Boundary terms in a cluster bound for the Hubbard model on a chain with triangles, four-rings, pentagons and four sites per cell at n = 13/8

Spin-½ electrons move on an infinite one-dimensional lattice with sites A, B, C and D in each cell. Each cell's bonds, with the far end's cell offset in brackets, are of five types:
  α: A–D, B–A(1)
  β: B–C, C–D
  γ: B–D
  δ: C–C(1)
  ζ: D–B(1)
Coordination numbers are 2 for A, and 4 for B, C and D.

  H = −Σ_bonds t T_ij + Σ_sites U d_i,

with T_ij = Σ_σ (c†_iσ c_jσ + h.c.), n_i = n_i↑ + n_i↓ and d_i = n_i↑ n_i↓. Here t = 1 and U = 16. There are n = 13/8 electrons per site, or 13/2 per cell, and e is the ground-state energy per site.

Take the clusters I = A0 B0 C0 D0 B1 and II = C0 B1 C1 D1 C2, with sites numbered 1 to 5 in that order. Sites are named by position, so B1 is site B of cell 1. Which equalities between the means of equivalent operators raise their lower bound on e most, starting from equal weights?

Bounds are rounded outwards (lower ones down, upper ones up). Gaps and percentages come from the printed numbers.

Averaging a ground state over the lattice's symmetries keeps its energy and gives equivalent terms equal means. The equivalent sites are B ~ D. So if a cluster operator h has the same total coefficient, for each type of term, as one cell of H − μ Σ n_i, then 4e − 6.5μ = ⟨h⟩, which is at least the lowest level λ of h over all sectors of particle number and Sᶻ. Each bound has its own best μ, and a cluster's means refer to a mixture of the lowest states of h with the right density. Cluster I has the bonds α 14, β 23 34, γ 24, ζ 45. Cluster II has the bonds β 23 34, γ 24, δ 13 35. Equal weights on all their symmetric copies give
  h on I = −2 T_14 − (2/3)(T_23 + T_24 + T_34) − T_45 + 16 d_1 + 8(d_2 + d_4 + d_5) + 6.4 d_3 − μ[n_1 + 0.5(n_2 + n_4 + n_5) + 0.4 n_3],
  h on II = −(1/3)(T_23 + T_24 + T_34) − 0.5(T_13 + T_35) + 4(d_2 + d_4) + 3.2(d_1 + d_3 + d_5) − μ[0.25(n_2 + n_4) + 0.2(n_1 + n_3 + n_5)],
and, adding the two λ, e ≥ 8.9605 at μ ≈ 17.17. The largest sector has 100 states. Some of the means that should agree are (uncertified)
  d_2 in I 0.509, d_4 in I 0.454, d_5 in I 0.888, d_2 in II 0.867;
  d_3 in I 0.430, d_1 in II 0.473, d_3 in II 0.363;
  T_23 in I 0.935, T_34 in I 0.255, T_23 in II 0.546;
  T_24 in I 0.261, T_24 in II −0.215;
  n_2 in I 1.509, n_4 in I 1.454, n_5 in I 1.888, n_2 in II 1.867;
  n_3 in I 1.430, n_1 in II 1.466, n_3 in II 1.318.

Upper bounds come from trial states. Uncorrelated sites, filled at random so as to minimize just the on-site terms, have energy 10. A Hartree–Fock state (local spins up to 0.21, a net spin of 0.19 per site) gives e ≤ 9.2493. Matrix-product states of bond dimension 16, 40 and 100 give e ≤ 9.2415, 9.2296 and 9.2250. A gap is the distance from a lower bound to 9.2250, relative to the energy 10 − 9.2250 = 0.7750 gained over the uncorrelated sites.

If operators F and G are equivalent in the lattice, a multiple of F − G may be added to h, and the best one forces ⟨F⟩ = ⟨G⟩. Below, operators are averaged over the permutations generated by (1 5)(2 4) in II. We write S_i for the spin at i, X_ij = Σ_σ (c†_iσ c_jσ + h.c.) n_i,−σ and S_ij = ½ c†_i σ c_j + h.c. (σ being the Pauli matrices). For the five types of operator whose means disagree most, among simple ones on up to three orbitals, imposing just the most violated relation gives
  n_2 n_3 n_4 in II − n_2 n_3 n_4 in I, with mean 1.656: e ≥ 8.9691;
  n_2 n_4 in II − n_2 n_4 in I, with mean 1.305: e ≥ 8.9682;
  n_4 T_23 in I − n_2 T_34 in I, with mean 1.064: e ≥ 8.9669;
  n_2 d_4 in II − n_2 d_4 in I, with mean 0.948: e ≥ 8.9683;
  X_23 in I − X_43 in I, with mean 0.680: e ≥ 8.9692.
Each step below makes such trials and keeps the best, reoptimizing all coefficients. An arrow is a translation, and ~ another symmetry.
step | F | G | their sites | ⟨F⟩, ⟨G⟩ before | both after | lower bound | its rise as a share of the starting gap
1 | X_23 in I | X_43 in I | B0 C0 ~ D0 C0 | 0.935, 0.255 | 0.410 | 8.9692 | 3.3%
2 | n_3 d_2 in II | n_3 d_4 in I | C1 B1 ~ C0 D0 | 1.117, 0.596 | 0.716 | 8.9772 | 3.0%
3 | n_2 n_3 n_4 in I | n_2 n_3 n_4 in II | B0 C0 D0 → B1 C1 D1 | 4.079, 3.071 | 3.335 | 8.9978 | 7.8%
4 | n_4 d_5 in I | n_5 d_4 in I | D0 B1 ~ B1 D0 | 1.120, 0.840 | 0.761 | 9.0167 | 7.1%
5 | n_1 in II | n_3 in II | C0 → C1 | 1.806, 1.471 | 1.420 | 9.0273 | 4.0%
6 | n_5 d_3 in I | n_2 d_1 in II | B1 C0 → B1 C0 | 1.161, 0.704 | 0.896 | 9.0350 | 2.9%
7 | n_2 T_34 in I | n_2 T_34 in II | B0 C0 D0 → B1 C1 D1 | 0.683, 0.516 | 0.651 | 9.0361 | 0.4%
8 | S_2·S_34 in I | S_4·S_23 in I | B0 C0 D0 ~ D0 B0 C0 | −0.019, −0.085 | −0.041 | 9.0407 | 1.7%
9 | n_2 T_34 in I | n_4 T_23 in I | B0 C0 D0 ~ D0 B0 C0 | 0.803, 0.638 | 0.597 | 9.0495 | 3.3%

At step 4 the largest mismatch, 0.305 between n_3 d_5 in I and n_1 d_2 in II, would have gained 0.0044, against 0.0189 for the one kept. Steps 1, 2, 3, 4, 6, 7, 8 and 9 bring in operators that h did not contain. Rounded to three decimals, the final certificate, at μ = 17.621, adds to h
  0.934(X_23 in I − X_43 in I) + 0.536(n_3 d_2 in II − n_3 d_4 in I) + 0.085(n_2 n_3 n_4 in I − n_2 n_3 n_4 in II) + 0.441(n_4 d_5 in I − n_5 d_4 in I) + 0.623(n_1 in II − n_3 in II) + 0.221(n_5 d_3 in I − n_2 d_1 in II) + 0.051(n_2 T_34 in I − n_2 T_34 in II) + 0.757(S_2·S_34 in I − S_4·S_23 in I) + 0.364(n_2 T_34 in I − n_4 T_23 in I).
With 0, 1, 2, … electrons the lowest levels are about 0.00, −18.06, −28.77, −37.87, −46.30, −53.21, −55.82, −56.738, −56.739, −56.739, −55.75 on I; 0.00, −5.08, −9.75, −13.65, −17.18, −20.10, −21.22, −21.600, −21.600, −21.585, −21.22 on II. The proved minima give e ≥ [−56.7392 − 21.6005 + 17.621 × 6.5]/4 = 9.0492. A separate certificate, not shown, has less rounded coefficients, and its own minima over all particle numbers give 9.0495.

Optimizing the weights of H's terms imposes 13 relations and gives 9.0602. Whole families, with P_ij = c†_i↑ c†_i↓ c_j↓ c_j↑ + h.c., Y_ij = Σ_σ (c†_iσ c_jσ + h.c.)(n_i,−σ − n_j,−σ)² and R_kij = c†_k↑ c†_k↓ (c_i↓ c_j↑ + c_j↓ c_i↑) + h.c., add to that:
family | more relations | lower bound | share of that gap closed
+ X_ij | 10 | 9.0716 | 6.9%
+ S_k·S_ij | 3 | 9.0661 | 3.6%
+ n_i d_j | 10 | 9.0653 | 3.1%
+ d_i d_j | 4 | 9.0652 | 3.0%
+ n_i n_j | 4 | 9.0650 | 2.9%
+ Y_ij | 4 | 9.0632 | 1.8%
+ R_kij | 3 | 9.0628 | 1.6%
+ n_k T_ij | 3 | 9.0605 | 0.2%
+ d_k T_ij | 3 | 9.0605 | 0.2%
+ S_i·S_j | 4 | 9.0605 | 0.2%
+ n_k S_i·S_j | 3 | 9.0604 | 0.1%
+ d_k S_i·S_j | 3 | 9.0604 | 0.1%
+ P_ij | 4 | 9.0603 | 0.1%
+ the families on up to two orbitals together | 41 | 9.0726 | 7.5%
+ the families on up to three orbitals together | 60 | 9.0736 | 8.1%
The first eight families' largest mismatches at the optimized weights are X_32 in I 0.412 against X_32 in II 0.381; S_2·S_34 in II −0.024 against S_4·S_23 in I −0.083; n_3 d_4 in I 0.911 against n_3 d_2 in I 0.853; d_3 d_4 in I 0.318 against d_2 d_3 in I 0.260; n_2 n_3 in II 2.496 against n_2 n_3 in I 2.438; Y_34 in I 0.037 against Y_23 in I −0.017; R_324 in II 0.013 against R_324 in I −0.016; n_3 T_24 in II 0.536 against n_3 T_24 in I 0.518.
The families n_k n_i n_j and T_ij, with two relations in all, gain next to nothing alone and have no row. The last row took 3 s from a warm start, and the nine chosen relations reach 79% of its gain over their starting point.

The gap 0.1514 of the best bound splits among the terms of H by the difference of their uncertified means:
term | coefficient per site | mean in the bound | in the best trial state | part of the gap
d_i on A | 4 | 0.7224 | 0.7377 | 0.061
d_i on B and D | 8 | 0.6054 | 0.5861 | −0.154
d_i on C | 4 | 0.5743 | 0.5961 | 0.087
T_ij on α bonds | −0.5 | 0.6453 | 0.4992 | 0.073
T_ij on β bonds | −0.5 | 0.4271 | 0.3760 | 0.026
T_ij on γ bonds | −0.25 | 0.3145 | 0.2866 | 0.007
T_ij on δ bonds | −0.25 | 0.7241 | 0.5540 | 0.043
T_ij on ζ bonds | −0.25 | 0.6396 | 0.6067 | 0.008

Result: 9.0736 ≤ e ≤ 9.2250, a gap of 20%. The lower bound comes from adding the families on up to three orbitals together, by a separate certificate that is not shown. The best mean-field energy found, 9.2493, is too high by 0.0243 to 0.1757.